Ising model on the square-kagome lattice, with J₁, J₂, J₃, J₅ and h

The infinite square-kagome lattice has sites (−1,−1), (1,−1), (−1,1), (1,1) of type A and (3,0), (0,3) of type B, repeated with periods (6,0) and (0,6), with metric R² = x² + y². Each site has a spin σ = ±1, and H = Σ J σᵢσⱼ − Σ h σᵢ, counting each pair once, with couplings labelled by symmetry class.

class | R² | example | pairs per site
1 | 4 | (−1,1) to (1,1), A–A | 2/3
2 | 5 | (1,1) to (3,0), A–B | 4/3
3 | 8 | (−1,−1) to (1,1), A–A | 1/3
5 | 17 | (1,1) to (−3,0), A–B | 4/3

Bound the ground-state energy per site, E₀, for (J₁, J₂, J₃, J₅, h) = (3, −3, 1, 1, 1), (5, 4, 2, −1, 2), (12, 4, 3, −12, 12), (3, −2, −3, 3, 4), (5, 1, 2, −1, 1) and (−3, −2, −1, 1, 2).

With spatial averages M = ⟨σ⟩ and C = ⟨σᵢσⱼ⟩, the energy per site is E = (2/3)J₁C₁ + (4/3)J₂C₂ + (1/3)J₃C₃ + (4/3)J₅C₅ − (2/3)hM_A − (1/3)hM_B. An inequality that holds in every state of a small cluster can be averaged over all the cluster's symmetry images. That makes it a linear constraint on these moments in any configuration, periodic or not. Below, a, b, c, … are the values on a cluster's sites, in order, and brackets give the classes of their pairs. Each step adds a constraint that the last optimum violates, and minimizes E again. The steps were picked from a wider search, with the final certificate known.

For (3, −3, 1, 1, 1), E = −(2/3)M_A − (1/3)M_B + 2C₁ − 4C₂ + (1/3)C₃ + (4/3)C₅. Term by term, E ≥ −26/3 at the moments (M_A, M_B, C₁, C₂, C₃, C₅) = (1, 1, −1, 1, −1, −1).
On the pair a (−1,−1), b (1,1) [types AA; in class 3], L₁ = ⟨(1−a)(1−b)⟩ = 1 − 2M_A + C₃ ≥ 0. It was −2 at the last optimum; now linear programming gives E ≥ −8 at (1, 1, −1, 1, 1, −1).
On (−3,0), (1,1) [types BA; in class 5], L₂ = ⟨(1−a)(1−b)⟩ = 1 − M_A − M_B + C₅ ≥ 0. It was −2; now E ≥ −23/3 at (0, 0, −1, 1, −1, −1).
On the triangle a (1,−1), b (3,0), c (1,1) [types ABA; ac in class 1; ab, bc in 2], ⟨(a−b+c)²⟩ = 3 + 2C₁ − 4C₂ ≥ 1, as the sum is odd, so L₃ = 1 + C₁ − 2C₂ ≥ 0. It was −2; now E ≥ −11/3 at (0, 0, −1, 0, −1, −1).
On (1,−1), (−3,0), (1,1) [types ABA; ac in 1; ab, bc in 5], (a+b+c)² ≥ 1 gives L₄ = 1 + C₁ + 2C₅ ≥ 0. It was −2, but (0, 0, 1, 1, −1, −1) still reaches −11/3.
On (3,0), (−1,1), (1,1) [types BAA; bc in 1; ac in 2; ab in 5], (a+b−c)² ≥ 1 gives L₅ = 1 − C₁ − C₂ + C₅ ≥ 0. It was −2; now E ≥ −19/6 at (0, 1/2, 0, 1/2, −1, −1/2).
The certificate is E + 19/6 = (1/6)L₁ + (1/3)L₂ + (15/8)L₃ + (3/8)L₄ + (1/4)L₅ + (1/6)(1 + C₃), in which no term is negative. From above, a search of periodic cells suggests σ = −1 only at (1,−1), (3,0), (1,1), (5,1), (−1,5), with periods (6,6), (6,−6) (12-site cell). Per cell 4 of 8, 4 of 16, 4 of 4 and 12 of 16 pairs are antiparallel, which matches the optimum, so E₀ = −19/6.
Relative to the ordering energy (a uniformly random configuration’s energy minus this one’s), 19/6, the gap went 174%, 153%, 142%, 16%, 16%, 0, and dropping one constraint reopens it to 11% (L₁), 5.3% (L₂), 111% (L₃), 16% (L₄) or 16% (L₅). For general couplings the multipliers are h/6 on L₁, h/3 on L₂, (4J₁ − 12J₂ − 4J₅ + h)/24 on L₃, (4J₁ + 4J₂ + 12J₅ − 3h)/24 on L₄, (4J₅ − 4J₁ − 4J₂ − h)/12 on L₅ and (2J₃ − h)/6 on (1 + C₃). Varying h alone, the proof holds for 0 ≤ h ≤ 2. Above 2 the structure is beaten by σ = −1 only where x + y ≡ 2, 3, 4 mod 12 (12-site cell), with moments (1/2, 0, 0, 1/2, 0, −1/2).

For (5, 4, 2, −1, 2), E = −(4/3)M_A − (2/3)M_B + (10/3)C₁ + (16/3)C₂ + (2/3)C₃ − (4/3)C₅. With L₁ to L₅, E ≥ −34/3 at (1, 1, −1, −1, 1, 1).
On (3,0), (1,1) [types BA; in class 2], L₆ = ⟨(1−a)(1−b)⟩ = 1 − M_A − M_B + C₂ ≥ 0. It was −2; now E ≥ −32/3 at (0, 0, −1, −1, −1, 1).
On the sites of L₃, (a+b+c)² ≥ 1 gives L₇ = 1 + C₁ + 2C₂ ≥ 0. It was −2; now E ≥ −6 at (0, 1, −1, 0, −1, 1).
On the sites of L₄, (a−b+c)² ≥ 1 gives L₈ = 1 + C₁ − 2C₅ ≥ 0. It was −2; now E ≥ −14/3 at (0, 1, −1, 0, −1, 0).
On (1,−1), (−1,1), (1,1) [types AAA; ac, bc in 1; ab in 3], (a+b+c)² ≥ 1 gives L₉ = 1 + 2C₁ + C₃ ≥ 0. It was −2; now E ≥ −13/3 at (0, 1/2, 0, −1/2, −1, 1/2).
The certificate is E + 13/3 = (1/3)L₁ + (2/3)L₆ + (7/3)L₇ + (2/3)L₈ + (1/6)L₉ + (1/6)(1 + C₃). Take σ = −1 only at (0,−3), (−1,1), (1,1), (−1,5), (1,5), with periods (6,6), (6,−6) (12-site cell). Per cell 4 of 8, 12 of 16, 4 of 4 and 4 of 16 pairs are antiparallel, which matches the optimum, so E₀ = −13/3.
Relative to the ordering energy, 13/3, the gap went 162%, 146%, 38%, 7.7%, 0, and dropping one constraint reopens it to 15% (L₁), 7.7% (L₆), 100% (L₇), 23% (L₈) or 7.7% (L₉). As M_B = 1/2 + (1/2)L₁ − L₆ + (1/2)L₇ − (1/4)L₉ − (1/4)(1 + C₃), any configuration within ε of E₀ has 1/2 − (3/2)ε ≤ M_B ≤ 1/2 + (3/2)ε.

For (12, 4, 3, −12, 12), E = −8M_A − 4M_B + 8C₁ + (16/3)C₂ + C₃ − 16C₅. With L₁ to L₉, E ≥ −49/3 at (1, −1, 1, −1, 1, 1).
On the sites of L₂, L₁₀ = ⟨(1+a)(1−b)⟩ = 1 − M_A + M_B − C₅ ≥ 0. It was −2; now E ≥ −15 at (1, 0, −1, 0, 1, 0).
On (−1,1), (1,1) [types AA; in class 1], L₁₁ = ⟨(1−a)(1−b)⟩ = 1 − 2M_A + C₁ ≥ 0. It was −2; now E ≥ −44/3 at (1/2, 0, 0, −1/2, 0, 1/2).
The certificate is E + 44/3 = L₁ + (29/6)L₆ + (1/4)L₇ + (91/12)L₈ + (5/6)L₁₀ + (1/6)L₁₁. Take σ = −1 only where x + y ≡ 2, 4, 9 mod 12 (12-site cell). Per cell 4 of 8, 12 of 16, 2 of 4 and 4 of 16 pairs are antiparallel, which matches the optimum, so E₀ = −44/3.
Relative to the ordering energy, 44/3, the gap went 11%, 2.3%, 0, and dropping one constraint reopens it to 6.8% (L₁), 66% (L₆), 2.3% (L₇), 84% (L₈), 11% (L₁₀) or 2.3% (L₁₁). The simpler choice of σ = +1 everywhere has moments (1, 1, 1, 1, 1, 1), so the certificate's nonzero term is L₇ = 4, and it lies (1/4)·4 = 1 above the lower bound.

For (3, −2, −3, 3, 4), E = −(8/3)M_A − (4/3)M_B + 2C₁ − (8/3)C₂ − C₃ + 4C₅. With L₁ to L₁₁, E ≥ −17/3 at (1/2, 0, 0, 1/2, 1, −1/2).
On (−1,−1), (3,0), (1,1) [types ABA; bc in 2; ac in 3; ab in 5], (a+b−c)² ≥ 1 gives L₁₂ = 1 − C₂ − C₃ + C₅ ≥ 0. It was −1; now E ≥ −14/3 at (1/2, 0, 0, 1/2, 0, −1/2).
The certificate is E + 14/3 = (4/3)L₂ + (3/4)L₃ + (3/4)L₄ + (1/6)L₅ + (2/3)L₁₁ + L₁₂. Take σ = −1 only where x + y ≡ 2, 3, 4 mod 12 (12-site cell). Per cell 4 of 8, 4 of 16, 2 of 4 and 12 of 16 pairs are antiparallel, which matches the optimum, so E₀ = −14/3.
Relative to the ordering energy, 14/3, the gap went 21%, 0, and dropping one constraint reopens it to 29% (L₂), 21% (L₃), 21% (L₄), 21% (L₁₁) or 21% (L₁₂). Dropping just L₅ costs nothing. For general couplings the multipliers are h/3 on L₂, (2J₁ − 6J₂ + J₃ − 2J₅)/12 on L₃, (2J₁ + 2J₂ + J₃ + 6J₅ − 2h)/12 on L₄, (J₃ + 2J₅ − 2J₁ − 2J₂)/6 on L₅, h/6 on L₁₁ and −J₃/3 on L₁₂. Varying J₅ alone, the proof holds for 5/2 ≤ J₅ ≤ 15/2. Below 5/2 the structure is beaten by σ = −1 only where x − y ≡ 1, 2 mod 3 (6-site cell), with moments (0, 1, −1, 0, 1, 0). Above 15/2 it is beaten by σ = +1 on type A and σ = −1 on type B, with moments (1, −1, 1, −1, 1, −1).

For (5, 1, 2, −1, 1), E = −(2/3)M_A − (1/3)M_B + (10/3)C₁ + (4/3)C₂ + (2/3)C₃ − (4/3)C₅. With L₁ to L₁₂, E ≥ −3 at (0, 1, −1, 0, 1, 0).
The certificate is E + 3 = (2/3)L₇ + (2/3)L₈ + (2/3)L₉ + (1/3)L₁₁ + (1/3)(1 − M_B) + (1/3)(1 + C₁). Take σ = −1 only where x − y ≡ 1, 2 mod 3 (6-site cell). Per cell 4 of 4, 4 of 8, 0 of 2 and 4 of 8 pairs are antiparallel, which matches the optimum, so E₀ = −3.
Relative to the ordering energy, 3, dropping one constraint reopens the gap to 33% (L₇), 44% (L₈), 44% (L₉) or 11% (L₁₁). For general couplings the multipliers are 2J₂/3 on L₇, −2J₅/3 on L₈, J₃/3 on L₉, h/3 on L₁₁, h/3 on (1 − M_B) and (2J₁ − 2J₂ − 2J₃ + 2J₅ − h)/3 on (1 + C₁). Varying h alone, the proof holds for 0 ≤ h ≤ 2.

For (−3, −2, −1, 1, 2), E = −(4/3)M_A − (2/3)M_B − 2C₁ − (8/3)C₂ − (1/3)C₃ + (4/3)C₅. With L₁ to L₁₂, E ≥ −17/3 at (1, 1, 1, 1, 1, 1).
The certificate is E + 17/3 = (2/3)L₂ + (2/3)L₅ + (2/3)(1 − M_A) + (4/3)(1 − C₁) + 2(1 − C₂) + (1/3)(1 − C₃). Take σ = +1 everywhere. Per cell 0 of 4, 0 of 8, 0 of 2 and 0 of 8 pairs are antiparallel, which matches the optimum, so E₀ = −17/3.
As M_B = 1 − L₂ + L₅ + (1 − M_A) − (1 − C₁) − (1 − C₂), and M_B ≤ 1 always, any configuration within ε of E₀ has 1 − (3/2)ε ≤ M_B ≤ 1.

The searches whose results were kept took 0.4 s.